The anatomy of a DQG certificate for ClBO, (8e, 7o)

The model geometry is linear, with these bond lengths in Å: B–O 1.20; B–Cl 1.69. H is the Coulomb Hamiltonian of 8 electrons in the 7 natural orbitals of a ¹A₁ CASSCF/cc-pVDZ solution, with 11 inner orbitals (7 a₁, 2 b₁, 2 b₂) kept full. This finite model is defined by its integrals in double precision, and its lower bounds say nothing about the continuum.

Orbitals (C2v labels; main atomic weights):
1 (a₁): σ on O; O 2s 78%, O 2p 12%
2 (a₁): σ(B–O); O 2p 73%, B 2p 12%
3 (b₁), 4 (b₂): π(B–O); O 2p 76%, B 2p 22%
5 (b₁), 6 (b₂): π*(B–O); B 2p 60%, O 2p 20%, non-valence 16%
7 (a₁): σ*(B–O); B 2s 39%, O 2p 12%, O 2s 12%, non-valence 23%

The determinant Φ with occupations |2222000⟩ lies at −559.1362 hartree. E is H's lowest singlet eigenvalue, in millihartree (mEh) from there, and −E will be called the correlation energy. Which spin and symmetry blocks of the D, Q and G conditions carry the lower bound, and which squares hold its slack?

Energy bounds are rounded outwards (lower ones down, upper ones up). The gaps and percentages that follow come from the printed numbers, except the channels' shares in Φ and Ψ, which are rounded to add up to 100%.

⟨H⟩ is linear in the one- and two-electron density matrices (the moments), so its minimum under conditions that every state obeys is a lower bound, here certified in interval arithmetic. The minimizing moments are called the optimum. With annihilators a, occupations n = a†a and their total N, ⟨B†B⟩ ≥ 0 for any linear combination B of monomials aa (D), a†a† (Q) or a†a (G). For aaa (T1) or a†aa (T2), the three-electron terms cancel in ⟨B†B + BB†⟩ ≥ 0. T2′ is ⟨B†B + CC†⟩ ≥ 0, where C is of type a†aa and B adds single annihilators to it. The moments are spin-invariant, and obey the sum rules ⟨X(N − 8)⟩ = ⟨XS_z⟩ = 0 for X = 1 or a†a. So the 8 electrons form 10 singlet and 18 triplet pairs, and the 6 holes 6 and 9. The singlet operators are P(p,q) = (a_p↑a_q↓ + a_q↑a_p↓)/√2, P(p,p) = a_p↑a_p↓ and C(p,q) = (a†_p↑a_q↑ + a†_p↓a_q↓)/√2, and the triplets are represented by R(p,q) = a_p↑a_q↑ and M(p,q) = a†_p↑a_q↓. Each condition thus splits into a singlet and a triplet channel, which are matrices with a row for each operator.

Full CI (142 ¹A₁ functions) gives a state Ψ with the leading weights |2222000⟩ 0.951, |2211110⟩ 0.013, |2202200⟩ 0.0083, |2220020⟩ 0.0083, |2112101⟩ 0.0068, |2121011⟩ 0.0068 and occupations 1.998, 1.979, 1.961, 1.961, 0.040, 0.040, 0.022. Ψ proves E ≤ −119.159 and is numerically exact, so a lower bound's gap to that is its own slack. DQG gives E ≥ −123.76 in 0.2 s, a gap of 4.601 mEh, or 3.9% of the correlation energy.

The multipliers found write H − L = Σ w B†B, with L the bound and w ≥ 0 in mEh, up to the sum rules and the spin average. So in Φ the squares add up to −L = 123.76 mEh. These are the largest, with the leading terms of each normalized B (all such details are uncertified).
block | terms of B that annihilate Φ | its other terms | w | ⟨B†B⟩ in Φ | product
G singlet A₁ | 0.73 C(2,7) − 0.43 C(3,5) − 0.43 C(4,6) + … | −0.15 C(5,3) − 0.15 C(6,4) + 0.11 C(7,2) + 0.05 C(1,1) + … | 1651 | 0.055 | 90.8
G triplet A₁ | 0.60 M(2,7) + 0.49 M(1,1) − 0.38 M(3,5) + … | 0.06 M(5,3) + 0.06 M(6,4) − 0.05 M(7,2) + 0.02 M(7,1) | 828 | 0.010 | 8.28
G singlet A₁ | 0.53 C(2,7) + 0.48 C(3,5) + 0.48 C(4,6) + … | 0.12 C(2,2) + 0.06 C(5,3) + 0.06 C(6,4) − 0.05 C(7,2) − 0.04 C(1,1) + … | 590 | 0.0093 | 5.49
G triplet A₁ | 0.77 M(1,1) − 0.39 M(2,7) + 0.23 M(3,5) + … | −0.04 M(5,3) − 0.04 M(6,4) + 0.03 M(7,2) + … | 1059 | 0.0040 | 4.24
That is 88% of the sum.

In Ψ they add up to the gap, and the bound would be exact if every B annihilated Ψ. These are the largest there.
block | terms of B that annihilate Φ | its other terms | w | ⟨B†B⟩ in Ψ | product
G singlet A₁ | 0.73 C(2,7) − 0.43 C(3,5) − 0.43 C(4,6) + … | −0.15 C(5,3) − 0.15 C(6,4) + 0.11 C(7,2) + 0.05 C(1,1) + … | 1651 | 0.00046 | 0.759
G singlet B₁ | 0.76 C(3,7) − 0.59 C(2,5) + 0.27 C(1,5) + … | 0.02 C(5,1) + 0.02 C(7,3) | 562 | 0.00061 | 0.343
G singlet B₂ | 0.76 C(4,7) − 0.59 C(2,6) + 0.27 C(1,6) + … | 0.02 C(6,1) + 0.02 C(7,4) | 562 | 0.00061 | 0.343
G singlet A₁ | 0.53 C(2,7) + 0.48 C(3,5) + 0.48 C(4,6) + … | 0.12 C(2,2) + 0.06 C(5,3) + 0.06 C(6,4) − 0.05 C(7,2) − 0.04 C(1,1) + … | 590 | 0.00053 | 0.313
That is 38% of the sum.

Each channel's share of those two sums, over all its squares before rounding, and the bound without it:
channel | rows | in Φ | in Ψ | E ≥ without it | factor on the gap
D singlet | 28 | 3% | 2% | −126.60 | ×1.62
D triplet | 21 | < 1% | < 1% | −123.76 | ×1.00
Q singlet | 28 | 6% | 11% | −134.08 | ×3.24
Q triplet | 21 | < 1% | 5% | −125.14 | ×1.30
G singlet | 49 | 80% | 68% | −695 | ×125
G triplet | 49 | 11% | 14% | −131.44 | ×2.67

Without the G singlet, the optimum violates G, for example on orbitals 2 [σ(B–O)], 3 [π(B–O)], 5 [π*(B–O)] and 7 [σ*(B–O)]. Take B₁ = a†₅↑a₃↑, B₂ = a†₂↑a₇↑ and B₃ = a†₂↓a₇↓.
rounded mean of | Ψ | optimum
B₁†B₁ = n₃↑(1−n₅↑) = n₃↑ − n₃↑n₅↑ | 0.979 | 0.896
B₂†B₂ = (1−n₂↑)n₇↑ = n₇↑ − n₂↑n₇↑ | 0.010 | 0.103
B₃†B₃ = (1−n₂↓)n₇↓ = n₇↓ − n₂↓n₇↓ | 0.010 | 0.103
B₁†B₂ = a†₃↑a₅↑a†₂↑a₇↑ = −a†₂↑a†₃↑a₇↑a₅↑ | 0.032 | 0.303
B₁†B₃ = a†₃↑a₅↑a†₂↓a₇↓ = −a†₂↓a†₃↑a₇↓a₅↑ | 0.049 | 0.303
B₂†B₃ = a†₇↑a₂↑a†₂↓a₇↓ = −a†₂↓a†₇↑a₇↓a₂↑ | 0.006 | 0.000
For B = B₁ − 2B₂ − 2B₃, the last column gives ⟨B†B⟩ = 0.896 + 4×0.103 + 4×0.103 − 4×0.303 − 4×0.303 + 8×0.000 = −0.704, against 0.783 in Ψ.

Without the Q singlet, the optimum violates Q, for example on orbitals 1 [σ on O], 3 [π(B–O)] and 5 [π*(B–O)]. Take B₁ = a†₅↑a†₅↓, B₂ = a†₃↑a†₃↓ and B₃ = a†₁↑a†₁↓.
rounded mean of | Ψ | optimum
B₁†B₁ = (1−n₅↑)(1−n₅↓) = 1 − n₅↑ − n₅↓ + n₅↑n₅↓ | 0.970 | 0.969
B₂†B₂ = (1−n₃↑)(1−n₃↓) = 1 − n₃↑ − n₃↓ + n₃↑n₃↓ | 0.009 | 0.007
B₃†B₃ = (1−n₁↑)(1−n₁↓) = 1 − n₁↑ − n₁↓ + n₁↑n₁↓ | 0.001 | 0.003
B₁†B₂ = a₅↓a₅↑a†₃↑a†₃↓ = a†₃↑a†₃↓a₅↓a₅↑ | −0.092 | −0.104
B₁†B₃ = a₅↓a₅↑a†₁↑a†₁↓ = a†₁↑a†₁↓a₅↓a₅↑ | −0.018 | −0.052
B₂†B₃ = a₃↓a₃↑a†₁↑a†₁↓ = a†₁↑a†₁↓a₃↓a₃↑ | 0.002 | −0.005
For B = B₁ + 5B₂ + 4B₃, the last column gives ⟨B†B⟩ = 0.969 + 25×0.007 + 16×0.003 − 10×0.104 − 8×0.052 − 40×0.005 = −0.464, against 0.227 in Ψ.

Without the G triplet, the optimum violates G, for example on orbital 1 [σ on O]. For B = a†₁↑a₁↓, B†B = (1−n₁↑)n₁↓ = n₁↓ − n₁↑n₁↓ has the mean 0.0002 in Ψ, but −0.0007 in that optimum.

Without the D singlet, the optimum violates D, for example on orbitals 3 [π(B–O)] and 5 [π*(B–O)]. Take B₁ = a₃↓a₃↑ and B₂ = a₅↓a₅↑.
rounded mean of | Ψ | optimum
B₁†B₁ = n₃↑n₃↓ | 0.9705 | 0.9705
B₂†B₂ = n₅↑n₅↓ | 0.0097 | 0.0088
B₁†B₂ = a†₃↑a†₃↓a₅↓a₅↑ | −0.0924 | −0.1020
In the last column the cross term's size exceeds the Cauchy–Schwarz limit √(0.9705×0.0088) = 0.0924. For B = B₁ + 8B₂, ⟨B†B⟩ = 0.9705 + 64×0.0088 − 16×0.1020 = −0.0983, against 0.1129 in Ψ.

Without the Q triplet, the optimum violates Q, for example on orbitals 2 [σ(B–O)], 3 [π(B–O)], 5 [π*(B–O)] and 7 [σ*(B–O)]. Take B₁ = a†₃↑a†₅↑ and B₂ = a†₂↑a†₇↑.
rounded mean of | Ψ | optimum
B₁†B₁ = (1−n₃↑)(1−n₅↑) = 1 − n₃↑ − n₅↑ + n₃↑n₅↑ | 0.00098 | 0.00077
B₂†B₂ = (1−n₂↑)(1−n₇↑) = 1 − n₂↑ − n₇↑ + n₂↑n₇↑ | 0.00091 | 0.00038
B₁†B₂ = a₅↑a₃↑a†₂↑a†₇↑ = a†₂↑a†₇↑a₅↑a₃↑ | 0.00043 | 0.00080
In the last column the cross term's size exceeds the Cauchy–Schwarz limit √(0.00077×0.00038) = 0.00054. For B = B₁ − B₂, ⟨B†B⟩ = 0.00077 + 0.00038 − 2×0.00080 = −0.00045, against 0.00103 in Ψ.

Dropping a single symmetry block of G gives these lower bounds, and factors on the gap.
symmetry | rows | singlet | triplet
A₁ | 17 | −695 (×125) | −131.39 (×2.66)
A₂ | 8 | −127.31 (×1.77) | −123.82 (×1.01)
B₁ | 12 | −131.02 (×2.58) | −123.80 (×1.01)
B₂ | 12 | −131.02 (×2.58) | −123.80 (×1.01)

Adding three-index channels to DQG, one at a time:
added | rows | E ≥ | gap closed | seconds
T1 doublet | 112 | −122.32 | 31% | 0.3
T1 quartet | 35 | −123.65 | 2.4% | 0.1
T2′ doublet | 350 | −119.660 | 89% | 0.9
T2′ quartet | 147 | −122.12 | 36% | 0.3
all four | 644 | −119.660 | 89% | 1.3